An electron outside a charged metal sphere

The sphere has radius a = 15 and charge 1, and the electron has ℓ = 8. At height z, with the centrifugal term included, v = 0.25/z − 0.25/(z + 30) − 43.5/(z + 15)² + 1/(z + 15). In atomic units H = −½ d²/dz² + V on the continuum z > 0, with a hard wall at 0 and V = −v. Enclose E, the second level.

Bounds are rounded outwards (lower ones down, upper ones up). Gaps come from the printed numbers.

Near 0, v ≈ 0.25/z − 0.135, and far out v ≈ 1/(z + 15) − 36/(z + 15)² + 1687.5/(z + 15)⁴.

Some values, each from the unrounded v:
z | z·v | V
3 | −0.00884 | 0.00295
10 | −0.109 | 0.0109
20 | 0.0112 | −5.61e-4
50 | 0.348 | −0.00696
70 | 0.477 | −0.00682
100 | 0.598 | −0.00598
200 | 0.775 | −0.00387
500 | 0.903 | −0.00181

Temple's E ≥ ⟨H⟩ − variance/(ρ − ⟨H⟩) needs a floor ρ under all but two levels. Counting nodes in a staircase below V gives ρ = −0.004297.

Lehmann's and Ritz's bounds from z (1 + (α − 0.25)z)exp(−αz), with a geometric sequence of α chosen afresh in each row. The moments (uncertified) are Ritz's, and the variance is that of the mixture with the highest Temple bound. Gaps are relative to the binding at the best upper bound.
functions | first α | ratio | ⟨z⟩ | ⟨v⟩ | variance | lower | upper | gap/binding | seconds, given the α
2 | 0.028 | 1.3 | 121 | 0.00493 | 7.4e-7 | −0.0061 | −0.0045 | 0.32 | 0.01
3 | 0.039 | 1.2 | 116 | 0.00537 | 4.5e-7 | −0.00565 | −0.00488 | 0.15 | 0.01
4 | 0.04 | 1.2 | 109 | 0.00548 | 2.1e-7 | −0.00523 | −0.00490 | 0.065 | 0.01
6 | 0.04 | 1.2 | 99.2 | 0.00577 | 2.3e-8 | −0.005065 | −0.005044 | 0.0042 | 0.02
9 | 0.05 | 1.2 | 97.0 | 0.00582 | 1.3e-9 | −0.0050527 | −0.0050512 | 3.0e-4 | 0.03
13 | 0.04 | 1.2 | 97.0 | 0.00582 | 2.4e-11 | −0.005051391 | −0.005051362 | 5.7e-6 | 0.04
18 | 0.02 | 1.2 | 97.0 | 0.00582 | 2.0e-12 | −0.0050513715 | −0.0050513689 | 5.1e-7 | 0.05

So −0.0050513715 ≤ E ≤ −0.0050513689. Half of the variance comes from z < 130 with two functions, and from z < 140 with 18. The state is bound by about 137 meV, 5.1 nm above the wall on average.

Some low levels:
level | lower | upper
1 | −0.0062364 | −0.0062359
2 | −0.0050514 | −0.0050513
3 | −0.0041748 | −0.0041738
4 | −0.0035077 | −0.0035060